Building a superpotential for a Coulomb potential with core polarization, one function at a time

In the continuum in three dimensions, H = −½∇² + V(r) in atomic units, with V(r) = −1/r − 0.5/(r² + 1)². Bound the lowest level E with ℓ = 0 and with ℓ = 1 by factorizing H. Errors are relative to the binding energy.

Bounds are rounded outwards (lower ones down, upper ones up). Errors come from the printed numbers, unless stated otherwise.

For ℓ = 0 and any φ(r), let A = d/dr − 1/r + φ. On reduced radial functions H = ½A†A + L, where L = V + ½(φ′ + 2φ/r − φ²), so E ≥ inf L (Barta), as A†A ≥ 0. If the solution of Au = 0 has a finite norm and energy, it gives the upper bound ⟨L⟩. Maximizing inf L is a convex problem. Of 27 candidate terms, each step adds the one that does best and can be rounded and proved in interval arithmetic, with near ties going to the shorter formula. A few of the others, picked by rank, are compared with it, using unrounded and uncertified optima. The tables give each step's bounds, L at a few radii, and the time to round and prove the lower bound. Errors are measured from the middle of the node count's interval.

1. Alone, a constant leaves an error of 8.8%. Using 1/(5 + r) instead would make it 2.6 times as large, and using e^(−0.2r) instead would make it 2.9 times as large. With φ = 1.16, L = 0.16/r − 0.6728 − 0.5/(1 + r²)² ≥ −0.677, tightest at r ≈ 0.57 and ∞. Here u = r exp(−1.16r).
2. Adding r/(1 + r²) removes 69% of the error. That gain would be 99% as large with r e^(−r), 33% with r/√(25 + r²) and under 1% with 1/r. With φ = 1 + 0.32r/(1 + r²), L = −0.5 + 0.48/(1 + r²) − 0.32r/(1 + r²) − 0.5/(1 + r²)² − 0.3712r²/(1 + r²)² ≥ −0.639, tightest at r ≈ 0.90. Here u = r (1 + r²)^(−0.16) exp(−r).
3. Adding r/√(1 + r²) removes 90% of the error. That gain would be 95% as large with e^(−r), 90% with r e^(−0.04r²) and under 1% with 1/√r. With φ = 1 + 0.205r/(1 + r²) + 0.0918r/√(1 + r²), L = −0.5 + 0.1377/√(1 + r²) − 0.0918r/√(1 + r²) + 0.3075/(1 + r²) − 0.205r/(1 + r²) − 0.00421362r²/(1 + r²) − 0.064719r²/(1 + r²)^(3/2) − 0.5/(1 + r²)² − 0.2260125r²/(1 + r²)² ≥ −0.6238, tightest at r ≈ 0.66 and 2.0.
4. Adding 1/√r removes 49% of the error. That gain would be 98% as large with e^(−2r). With φ = 0.98 + 0.22r/(1 + r²) + 0.0993r/√(1 + r²) + 0.00523/√r, φ′ = −0.22(1 + r)(r − 1)/(1 + r²)² + 0.0993/(1 + r²)^(3/2) − 0.002615/r^(3/2) and L ≥ −0.62295, tightest at r ≈ 0.59 and 1.6.
5. Adding r e^(−r) removes 70% of the error. That gain would be 93% as large with r e^(−0.25r²). With φ = 0.98 + 0.264r/(1 + r²) + 0.1023r/√(1 + r²) + 0.00636/√r − 0.0672r e^(−r), φ′ = −0.264(1 + r)(r − 1)/(1 + r²)² + 0.1023/(1 + r²)^(3/2) − 0.00318/r^(3/2) + 0.0672(r − 1)e^(−r) and L ≥ −0.62234, tightest at r ≈ 0.77 and 2.1.

A validated node count gives −0.622076840 < E < −0.622076839.
step | lower | error | upper | error | L(0.1) | L(0.58) | L(1.2) | L(2) | L(4) | time
1 | −0.677 | 8.8% | −0.62169 | 0.062% | 0.437 | −0.677 | −0.623 | −0.613 | −0.635 | 9 ms
2 | −0.639 | 2.7% | −0.62177 | 0.049% | −0.550 | −0.630 | −0.634 | −0.611 | −0.569 | 20 ms
3 | −0.6238 | 0.28% | −0.6220740 | 0.00046% | −0.5810 | −0.6235 | −0.6228 | −0.6237 | −0.6188 | 60 ms
4 | −0.62295 | 0.14% | −0.6220733 | 0.00057% | −0.62241 | −0.62294 | −0.62261 | −0.62236 | −0.61347 | 0.1 s
5 | −0.62234 | 0.042% | −0.62207658 | 0.000042% | −0.61661 | −0.62218 | −0.62227 | −0.62234 | −0.62067 | 0.2 s

Refitting without one term multiplies the final unrounded error by 170 (a constant), 18 (r/(1 + r²)), 65 (r/√(1 + r²)), 5.2 (1/√r) and 3.4 (r e^(−r)). At step 5 the dual optimum (uncertified), the lowest-energy distribution that these terms can't rule out, puts probabilities 0.044, 0.548 and 0.408 at r ≈ 0.174, 0.777 and 2.09. Its ⟨r⟩ ≈ 1.29 and ⟨V⟩ ≈ −1.29 compare with the true 1.29 and −1.29.

For ℓ = 1, L = V + ½(φ′ + 4φ/r − φ²).

1. Alone, 1/(20 + r) leaves an error of 5.6%. Using e^(−0.05r) instead would make it 1.3 times as large, and using 1/√r instead would make it 5.3 times as large. With φ = 12.4/(20 + r), L = −1/r + 24.8/(r(20 + r)) − 83.08/(20 + r)² − 0.5/(1 + r²)² ≥ −0.1378, tightest at r ≈ 0.78 and 3.8. Here u = r² (20 + r)^(−12.4).
2. Adding r e^(−0.5r) removes 75% of the error. That gain would be 75% as large with r/(4 + r²). With φ = 14.2/(20 + r) − 0.115r e^(−0.5r), L = −1/r + 28.4/(r(20 + r)) − 0.2875e^(−0.5r) + 0.02875r e^(−0.5r) − 107.92/(20 + r)² + 1.633r e^(−0.5r)/(20 + r) − 0.0066125r²e^(−r) − 0.5/(1 + r²)² ≥ −0.1324, tightest at r ≈ 5.4. Here u = r² (20 + r)^(−14.2) exp(−0.46e^(−0.5r) − 0.23r e^(−0.5r)).
3. Adding r e^(−0.04r²) removes 27% of the error. That gain would be 74% as large with r/(4 + r²). With φ = 14.5/(20 + r) − 0.12r e^(−0.5r) − 0.0045r e^(−0.04r²), φ′ = −14.5/(20 + r)² + 0.06(r − 2)e^(−0.5r) + 0.00018(2r² − 25)e^(−0.04r²) and L ≥ −0.1319, tightest at r ≈ 2.3 and 5.8.

A validated node count gives −0.130554 < E < −0.130553.
step | lower | error | upper | error | L(1) | L(2.6) | L(4.4) | L(6.9) | L(10) | time
1 | −0.1378 | 5.6% | −0.1292 | 1.0% | −0.1324 | −0.1335 | −0.1370 | −0.1263 | −0.1097 | 20 ms
2 | −0.1324 | 1.4% | −0.13036 | 0.15% | −0.1295 | −0.1310 | −0.1320 | −0.1311 | −0.1217 | 40 ms
3 | −0.1319 | 1.0% | −0.13042 | 0.10% | −0.1230 | −0.1317 | −0.1314 | −0.1314 | −0.1239 | 70 ms

At step 3 the dual optimum (uncertified), the lowest-energy distribution that these terms can't rule out, puts probabilities 0.396 and 0.604 at r ≈ 2.42 and 5.73. Its ⟨r⟩ ≈ 4.42 and ⟨V⟩ ≈ −0.274 compare with the true 4.74 and −0.272.

These factorizations alone put the excitation energy between 0.4901 and 0.4920.